The anatomy of a DQG certificate for GaF⁻ at 3.1 Å, (9e, 7o)

The bond is stretched from 1.85 to 3.1 Å. H is the Coulomb Hamiltonian of 9 electrons in the 7 natural orbitals of a ²B₁ CASSCF/def2-SVP solution, with 16 inner orbitals (9 a₁, 1 a₂, 3 b₁, 3 b₂) kept full. This finite model is defined by its integrals in double precision, and its lower bounds say nothing about the continuum.

Orbitals (C2v labels; main atomic weights; outer means beyond the valence shells):
1 (a₁): F 2sσ
2 (b₁), 3 (b₂): F 2pπ
4 (a₁): σ on F; F 2p 87%
5 (b₁): Ga 4pπ
6 (a₁): partly outer F pσ
7 (b₂): outer F pπ

The determinant Φ with occupations |2222100⟩ and unpaired spins up lies at −2022.2937 hartree. E is H's lowest doublet eigenvalue, in millihartree (mEh) from there, and −E will be called the correlation energy. Which spin and symmetry blocks of the D, Q and G conditions carry the lower bound, and which squares hold its slack?

Energy bounds are rounded outwards (lower ones down, upper ones up). The gaps and percentages that follow come from the printed numbers, except the channels' shares in Φ and Ψ, which are rounded to add up to 100%.

⟨H⟩ is linear in the one- and two-electron density matrices (the moments), so its minimum under conditions that every state obeys is a lower bound, here certified in interval arithmetic. The minimizing moments are called the optimum. With annihilators a, occupations n = a†a and their total N, ⟨B†B⟩ ≥ 0 for any linear combination B of monomials aa (D), a†a† (Q) or a†a (G). For aaa (T1) or a†aa (T2), the three-electron terms cancel in ⟨B†B + BB†⟩ ≥ 0. T2′ is ⟨B†B + CC†⟩ ≥ 0, where C is of type a†aa and B adds single annihilators to it. The moments are averaged over the doublet (Φ's and Ψ's below, too), and obey the sum rules ⟨S²⟩ = 3/4 and ⟨X(N − 9)⟩ = 0 for X = 1 or a†a. So the 9 electrons form 12 singlet and 24 triplet pairs, and the 5 holes 4 and 6. The singlet operators are P(p,q) = (a_p↑a_q↓ + a_q↑a_p↓)/√2, P(p,p) = a_p↑a_p↓ and C(p,q) = (a†_p↑a_q↑ + a†_p↓a_q↓)/√2, and the triplets are represented by R(p,q) = a_p↑a_q↑ and M(p,q) = a†_p↑a_q↓. Each condition thus splits into a singlet and a triplet channel, which are matrices with a row for each operator.

Full CI (124 ²B₁ functions) gives a state Ψ with the leading weights |2222100⟩ 0.982, |2211111⟩ 0.0074, |2220120⟩ 0.0069, |2202102⟩ 0.0031, |2121210⟩ 0.00024 and occupations 2.000, 1.999, 1.986, 1.978, 1.000, 0.022, 0.014. Ψ proves E ≤ −52.1964 and is numerically exact, so a lower bound's gap to that is its own slack. DQG gives E ≥ −54.062 in 0.2 s, a gap of 1.8656 mEh, or 3.6% of the correlation energy.

The multipliers found write H − L = Σ w B†B, with L the bound and w ≥ 0 in mEh, up to the sum rules and the spin average. So in Φ the squares add up to −L = 54.062 mEh. These are the largest, with the leading terms of each normalized B (all such details are uncertified).
block | terms of B that annihilate Φ | its other terms | w | ⟨B†B⟩ in Φ | product
G singlet A₁ | 0.73 C(3,7) + 0.58 C(4,6) + … | 0.29 C(5,5) + 0.11 C(6,4) + 0.09 C(7,3) − 0.07 C(3,3) + … | 1824 | 0.021 | 38.3
G triplet A₁ | 0.66 M(3,7) + 0.60 M(4,6) + 0.31 M(1,6) + … | −0.06 M(6,4) − 0.05 M(7,3) + … | 1057 | 0.0059 | 6.24
D singlet A₁ | 0.81 P(7,7) + 0.58 P(6,6) + … | 0.06 P(4,4) + 0.05 P(3,3) + 0.02 P(2,2) + 0.02 P(1,1) | 306 | 0.0066 | 2.02
Q singlet A₁ | 0.93 P†(1,1) + 0.23 P†(1,4) + 0.17 P†(2,2) + … | 0.02 P†(7,7) + 0.02 P†(6,6) | 2004 | 0.00098 | 1.96
That is 90% of the sum.

In Ψ they add up to the gap, and the bound would be exact if every B annihilated Ψ. These are the largest there.
block | terms of B that annihilate Φ | its other terms | w | ⟨B†B⟩ in Ψ | product
G singlet A₁ | 0.73 C(3,7) + 0.58 C(4,6) + … | 0.29 C(5,5) + 0.11 C(6,4) + 0.09 C(7,3) − 0.07 C(3,3) + … | 1824 | 0.00019 | 0.347
G triplet A₁ | 0.59 M(7,7) + 0.54 M(6,6) + 0.44 M(3,3) + … | 0.01 M(7,3) + … | 981 | 0.00021 | 0.206
D triplet A₁ | 0.80 R(3,7) + 0.60 R(4,6) + … | none above 0.01 | 1621 | 0.00012 | 0.195
Q singlet A₁ | 0.93 P†(1,1) + 0.23 P†(1,4) + 0.17 P†(2,2) + … | 0.02 P†(7,7) + 0.02 P†(6,6) | 2004 | 0.000072 | 0.144
That is 48% of the sum.

Each channel's share of those two sums, over all its squares before rounding, and the bound without it:
channel | rows | in Φ | in Ψ | E ≥ without it | factor on the gap
D singlet | 28 | 4% | 5% | −54.68 | ×1.33
D triplet | 21 | < 1% | 11% | −55.36 | ×1.70
Q singlet | 28 | 8% | 10% | −91.1 | ×20.9
Q triplet | 21 | < 1% | 2% | −54.21 | ×1.08
G singlet | 49 | 74% | 45% | −245.3 | ×104
G triplet | 49 | 14% | 27% | −60.83 | ×4.63

Without the G singlet, the optimum violates G, for example on orbitals 3 [F 2pπ], 4 [σ on F], 6 [partly outer F pσ] and 7 [outer F pπ]. Take B₁ = a†₇↓a₃↓, B₂ = a†₃↑a₇↑ and B₃ = a†₄↑a₆↑.
rounded mean of | Ψ | optimum
B₁†B₁ = n₃↓(1−n₇↓) = n₃↓ − n₃↓n₇↓ | 0.993 | 0.949
B₂†B₂ = (1−n₃↑)n₇↑ = n₇↑ − n₃↑n₇↑ | 0.007 | 0.051
B₃†B₃ = (1−n₄↑)n₆↑ = n₆↑ − n₄↑n₆↑ | 0.011 | 0.051
B₁†B₂ = a†₃↓a₇↓a†₃↑a₇↑ = a†₃↑a†₃↓a₇↓a₇↑ | −0.056 | −0.220
B₁†B₃ = a†₃↓a₇↓a†₄↑a₆↑ = −a†₃↓a†₄↑a₇↓a₆↑ | −0.047 | −0.214
B₂†B₃ = a†₇↑a₃↑a†₄↑a₆↑ = −a†₄↑a†₇↑a₆↑a₃↑ | 0.007 | 0.000
For B = B₁ + 2B₂ + 2B₃, the last column gives ⟨B†B⟩ = 0.949 + 4×0.051 + 4×0.051 − 4×0.220 − 4×0.214 + 8×0.000 = −0.379, against 0.709 in Ψ.

Without the Q singlet, the optimum violates Q, for example on orbital 5 [Ga 4pπ]. For B = a†₅↑a†₅↓, B†B = (1−n₅↑)(1−n₅↓) = 1 − n₅↑ − n₅↓ + n₅↑n₅↓ has the rounded mean 0.000 in Ψ, but −0.105 in that optimum.

Without the G triplet, the optimum violates G, for example on orbitals 3 [F 2pπ] and 7 [outer F pπ]. Take B₁ = a†₃↑a₃↓ and B₂ = a†₇↑a₇↓.
rounded mean of | Ψ | optimum
B₁†B₁ = (1−n₃↑)n₃↓ = n₃↓ − n₃↑n₃↓ | 0.004 | 0.001
B₂†B₂ = (1−n₇↑)n₇↓ = n₇↓ − n₇↑n₇↓ | 0.004 | 0.000
B₁†B₂ = a†₃↓a₃↑a†₇↑a₇↓ = a†₃↓a†₇↑a₇↓a₃↑ | −0.004 | −0.005
In the last column B₂ has a mean square of about zero, which by Cauchy–Schwarz leaves no room for such a cross term. For B = B₁ + B₂, ⟨B†B⟩ = 0.001 + 0.000 − 2×0.005 = −0.009, against 0.000 in Ψ.

Without the D triplet, the optimum violates D, for example on orbitals 3 [F 2pπ] and 7 [outer F pπ]. For B = a₇↑a₃↑, B†B = n₃↑n₇↑ has the mean 0.0003 in Ψ, but −0.0012 in that optimum.

Without the D singlet, the optimum violates D, for example on orbitals 4 [σ on F], 5 [Ga 4pπ] and 6 [partly outer F pσ]. Take B₁ = a₄↓a₄↑, B₂ = a₆↓a₆↑ and B₃ = a₅↓a₅↑.
rounded mean of | Ψ | optimum
B₁†B₁ = n₄↑n₄↓ | 0.9853 | 0.9836
B₂†B₂ = n₆↑n₆↓ | 0.0073 | 0.0085
B₃†B₃ = n₅↑n₅↓ | 0.0004 | 0.0043
B₁†B₂ = a†₄↑a†₄↓a₆↓a₆↑ | −0.0830 | −0.0870
B₁†B₃ = a†₄↑a†₄↓a₅↓a₅↑ | 0.0000 | 0.0007
B₂†B₃ = a†₆↑a†₆↓a₅↓a₅↑ | 0.0000 | −0.0073
For B = B₁ + 7B₂ + 6B₃, the last column gives ⟨B†B⟩ = 0.9836 + 49×0.0085 + 36×0.0043 − 14×0.0870 + 12×0.0007 − 84×0.0073 = −0.2679, against 0.1954 in Ψ.

Dropping a single symmetry block of G gives these lower bounds, and factors on the gap.
symmetry | rows | singlet | triplet
A₁ | 17 | −244.8 (×103) | −60.26 (×4.32)
A₂ | 8 | −54.072 (×1.01) | −54.087 (×1.01)
B₁ | 12 | −54.099 (×1.02) | −54.111 (×1.03)
B₂ | 12 | −56.69 (×2.41) | −54.087 (×1.01)

Adding three-index channels to DQG, one at a time:
added | rows | E ≥ | gap closed | seconds
T1 doublet | 112 | −53.023 | 56% | 0.3
T1 quartet | 35 | −53.530 | 29% | 0.2
T2′ doublet | 350 | −52.2694 | 96% | 1.1
T2′ quartet | 147 | −52.817 | 67% | 0.4
all four | 644 | −52.2691 | 96% | 1.6